Zero-point energy of singlet GeF₂ with the exact kinetic energy

In singlet GeF₂, let ρ₁ and ρ₂ be the vectors from the central Ge to the two F atoms, in units of 1.758 Å, and θ the angle between them. Put uᵢ = 1/|ρᵢ|, zᵢ = 1 − uᵢ and d = cos θ + 0.13. With the commonest isotopes and the centre of mass removed, in cm⁻¹,

H = −0.2871(∇₁² + ∇₂²) − (0.2716∇₁ + 0.2716∇₂)² + V₁ + V₂ + 0.2871(u₁² + u₂²)(40700d² + 20300d³) + W,
Vᵢ = 302000zᵢ² − 384000zᵢ³ + 10000000zᵢ⁶,
W = 38000z₁z₂ + 320(z₁u₁d + z₂u₂d).

The potential was fitted to B3LYP/def2-TZVPP gradients near equilibrium, except for the sixth powers, which were added to keep each Vᵢ above most of its quadratic term. The rounded numbers define H. Bound the lowest of its levels E₀ ≤ E₁ ≤ … with zero angular momentum and no exchange symmetry imposed. All claims are about this model, not about experiment.

Bounds, including any figure marked "at least", are rounded outwards (lower ones down, upper ones up), and the coefficients of inequalities in the safe direction. Gaps and percentages come from the printed bounds.

Three steps lead to a solvable operator below H. The term with the sum of gradients is the central Ge atom's kinetic energy, which is nonnegative and is dropped. By Sturm's theorem Vᵢ ≥ 240000zᵢ². And completing squares, 38000z₁z₂ ≥ −19000(z₁² + z₂²) and 320zᵢuᵢd ≥ −343zᵢ² − 260·0.2871uᵢ²d².

At zero angular momentum ψ depends only on the lengths ρᵢ and on c = cos θ, and on ρ₁ρ₂ψ each −∇ᵢ² acts as −∂²/∂ρᵢ² + uᵢ²L², with L² = −∂_c(1 − c²)∂_c. What is left therefore separates, since both bonds see the same angular operator L² + 40440d² + 20300d³. Its lowest levels λ are at least 198.43, 595.02 and 989.4, as found in Legendre polynomials with the potential among high degrees replaced by its minimum.

Each bond is then a Kratzer problem k(−∂²/∂ρ² + λu²) + Dz², with levels D(1 − g/n²) for g = D/k and n = v + ½ + √(g + λ + ¼), v = 0, 1, …. For Ge–F, k = 0.2871 and D = 240000 − 19000 − 343 = 220657, so g ≈ 768572 and the lowest has n − √g ≈ 0.613306 and an energy of at least 308.4. Adding the two bonds' energies at the same λ, for quanta (v₁, v₂, angular), gives E₀ ≥ 616.8 from (0, 0, 0), E₁ ≥ 843.9 from (0, 0, 1), E₂ ≥ 1069.5 from (0, 0, 2) and E₃ ≥ 1118.28 from (0, 1, 0) (200 ms).

That bound on E₀ is 168.8 under the best upper bound below, or 21% of E₀. In the best trial state below (uncertified), the central atom's kinetic energy accounts for 78.0 of it, the lowered stretching curves for 66.2 and the cross terms for 21.0; the other 3.6 is gained by relaxing the state.

Now take ρ₁^916.2 exp(−915ρ₁) ρ₂^916.2 exp(−915ρ₂) (1 − cos θ)^99(1 + cos θ)^77 times a polynomial in ρ₁, ρ₂ and cos θ. All integrals are rational multiples of its norm (4.2 s). The Ritz energy ε is an upper bound, and with E₁ ≥ 843.9 and the variance σ², Temple's lower bound is ε − σ²/(843.9 − ε), provided that the denominator is positive.

degree | functions | ε | σ² | Temple's bound | gap/E₀
0 | 1 | 789.9 | 3314 | 728.5 | 7.8%
2 | 10 | 785.9 | 445.9 | 778.1 | 0.99%
4 | 35 | 785.59 | 9.846 | 785.41 | 0.023%
6 | 84 | 785.5789 | 0.1848 | 785.5757 | 0.00041%
8 | 165 | 785.57881 | 0.006200 | 785.57869 | 1.5×10⁻⁵%
10 | 286 | 785.578800 | 0.0002899 | 785.578794 | 7.6×10⁻⁷%

So 785.578794 ≤ E₀ ≤ 785.578800 for singlet GeF₂. The harmonic frequencies of this H are 674.19, 647.58 and 254.54, and half their sum, 788.155, is too high by at least 2.5. The best state has ⟨zᵢ⟩ = 0.00221 and ⟨d⟩ = −0.0021, uncertified.

Gaps and ratios use the printed bounds unless stated. Intermediate decimals and uncertified values are each rounded from full precision, but the half sum and the gain from relaxing use the printed ones. The final lower bound is the row of degree 10.